Which solvable potential comes closest to the Morse potential?

In the continuum in three dimensions, H = −∇² + V(r) (ħ = 1, mass ½), with V(r) = 80(5e^(−2r) − 2e^(−r)). With n radial nodes, bound the levels (n = 0, ℓ = 0), (n = 0, ℓ = 1), (n = 1, ℓ = 0) and (n = 0, ℓ = 2) by pointwise comparison with solvable potentials. Errors, in brackets, are relative to the binding energy.

Bounds are rounded outwards (lower ones down, upper ones up). Errors and the gap come from the printed numbers.

Let U be V plus the centrifugal term. If U − W ≥ c everywhere, min–max puts each level above c plus W's level, and U − W ≤ c puts it below. Each c is proved in interval arithmetic, for rounded parameters. Only some of the forms tried are listed. On each side the last is the best, leaving aside any that barely improves on a simpler one. Errors are measured from the middle of the node count's interval.

For n = 0, ℓ = 0, U = 80(5e^(−2r) − 2e^(−r)), and a validated node count gives −12.2500 < E < −12.2499.
- The Coulomb form, W = s(s − 1)/r² − b/r, has the level −b²/(2n + 2s)². With s = 1 and b = 1.22: W = −1.22/r and U − W ≥ −15.25, tightest at r ≈ 1.6. Adding −(1.22/2)² ≈ −0.37 gives E ≥ −15.7 (28%).
- The Morse form, W = α²b²(e^(−2α(r − s)) − 2e^(−α(r − s))), has the level −α²(b − n − ½)² if b > n + ½, on the whole line, which only lowers it. With α = 1, s = 1.61 and b = 3.99: W = 15.9201[e^(−2(r − 1.61)) − 2e^(−(r − 1.61))] and U − W ≥ −0.0812, tightest at r ≈ 1.5. Adding −(1·3.49)² ≈ −12.1801 gives E ≥ −12.262 (0.098%).
- From below, the search found no gain from moving s away from 1 in the Coulomb form.
- Kratzer, with s = 10.9 and b = 135: W = 107.91/r² − 135/r and U − W ≤ 26.297, tightest at r ≈ 2.5. Adding −(135/21.8)² ≈ −38.349 gives E ≤ −12.05 (1.6%).
- The Pöschl–Teller form, W = α²s(s − 1)/sinh²(αr) − α²b(b + 1) sech²(αr), has the level −α²(b − s − 2n)² if b > s + 2n. With α = 0.48, s = 6.76 and b = 14.4: W = 8.97122304/sinh²(0.48r) − 51.093504 sech²(0.48r) and U − W ≤ 1.2716, tightest at r ≈ 1.4. Adding −(0.48·7.64)² ≈ −13.4484 gives E ≤ −12.176 (0.60%).
The gap is 0.70%. This is how far the two best curves lie from U:
r | 1.1 | 1.4 | 1.8 | 2.2 | 2.7
probability inside r | 2% | 14% | 51% | 84% | 98%
Morse, below | 0.017 | 0.0005 | 0.006 | 0.022 | 0.041
Pöschl–Teller, above | 0.427 | 0.00009 | 0.038 | 0.030 | 0.113

For n = 0, ℓ = 1, U = 80(5e^(−2r) − 2e^(−r)) + 2/r², and a validated node count gives −11.5613 < E < −11.5612.
- Coulomb, with s = 2 and b = 4.77: W = 2/r² − 4.77/r and U − W ≥ −13.09, tightest at r ≈ 1.7. Adding −(4.77/4)² ≈ −1.42 gives E ≥ −14.6 (26%).
- Pöschl–Teller, with α = 0.22, s = 2 and b = 18.8: W = 0.0968/sinh²(0.22r) − 18.016416 sech²(0.22r) and U − W ≥ −0.14, tightest at r ≈ 1.7 and ∞. Adding −(0.22·16.8)² ≈ −13.6604 gives E ≥ −13.9 (20%).
- Morse, with α = 1, s = 1.64 and b = 3.9: W = 15.21[e^(−2(r − 1.64)) − 2e^(−(r − 1.64))] and U − W ≥ −0.0328, tightest at r ≈ 1.6. Adding −(1·3.4)² ≈ −11.5600 gives E ≥ −11.593 (0.27%).
- Kratzer, with s = 11.2 and b = 140: W = 114.24/r² − 140/r and U − W ≤ 27.666, tightest at r ≈ 1.5. Adding −(140/22.4)² ≈ −39.063 gives E ≤ −11.39 (1.5%).
- Pöschl–Teller, with α = 0.48, s = 6.93 and b = 14.4: W = 9.46826496/sinh²(0.48r) − 51.093504 sech²(0.48r) and U − W ≤ 1.3441, tightest at r ≈ 1.4 and 2.2. Adding −(0.48·7.47)² ≈ −12.8565 gives E ≤ −11.512 (0.43%).

For n = 1, ℓ = 0, U = 80(5e^(−2r) − 2e^(−r)), and a validated node count gives −6.2500 < E < −6.2499.
- Morse, with α = 1, s = 1.61 and b = 3.99: W = 15.9201[e^(−2(r − 1.61)) − 2e^(−(r − 1.61))] and U − W ≥ −0.0812, tightest at r ≈ 1.5. Adding −(1·2.49)² ≈ −6.2001 gives E ≥ −6.282 (0.51%).
- Kratzer, with s = 10.4 and b = 124: W = 97.76/r² − 124/r and U − W ≤ 23.644, tightest at r ≈ 1.3. Adding −(124/22.8)² ≈ −29.578 gives E ≤ −5.93 (5.1%).
- Pöschl–Teller, with α = 0.48, s = 6.61 and b = 14.1: W = 8.54371584/sinh²(0.48r) − 49.054464 sech²(0.48r) and U − W ≤ 0.822, tightest at r ≈ 1.2. Adding −(0.48·5.49)² ≈ −6.944 gives E ≤ −6.12 (2.1%).

For n = 0, ℓ = 2, U = 80(5e^(−2r) − 2e^(−r)) + 6/r², and a validated node count gives −10.2655 < E < −10.2654.
- Coulomb, with s = 3 and b = 10.3: W = 6/r² − 10.3/r and U − W ≥ −9.85, tightest at r ≈ 1.7. Adding −(10.3/6)² ≈ −2.95 gives E ≥ −12.8 (25%).
- Pöschl–Teller, with α = 0.28, s = 3 and b = 15.3: W = 0.4704/sinh²(0.28r) − 19.552176 sech²(0.28r) and U − W ≥ −0.06, tightest at r ≈ 1.8 and ∞. Adding −(0.28·12.3)² ≈ −11.86 gives E ≥ −12.0 (17%).
- Morse, with α = 1, s = 1.7 and b = 3.71: W = 13.7641[e^(−2(r − 1.7)) − 2e^(−(r − 1.7))] and U − W ≥ −0.0434, tightest at r ≈ 1.6. Adding −(1·3.21)² ≈ −10.3041 gives E ≥ −10.348 (0.80%).
- The pseudoharmonic form, W = s(s − 1)/r² + b²r², has the level b(4n + 2s + 1). With s = 6.29 and b = 1.89: W = 33.2741/r² + 3.5721r² and U − W ≤ −35.422, tightest at r ≈ 0.92 and 2.0. Adding 1.89·13.58 ≈ 25.666 gives E ≤ −9.75 (5.0%).
- Kratzer, with s = 11.3 and b = 138: W = 116.39/r² − 138/r and U − W ≤ 27.152, tightest at r ≈ 1.5. Adding −(138/22.6)² ≈ −37.286 gives E ≤ −10.13 (1.3%).
- Pöschl–Teller, with α = 0.48, s = 7.21 and b = 14.3: W = 10.31595264/sinh²(0.48r) − 50.409216 sech²(0.48r) and U − W ≤ 1.38, tightest at r ≈ 2.3. Adding −(0.48·7.09)² ≈ −11.5818 gives E ≤ −10.201 (0.63%).

By these comparisons, the step from (n = 0, ℓ = 2) up to (n = 1, ℓ = 0) is between 3.91 and 4.23, which proves their order.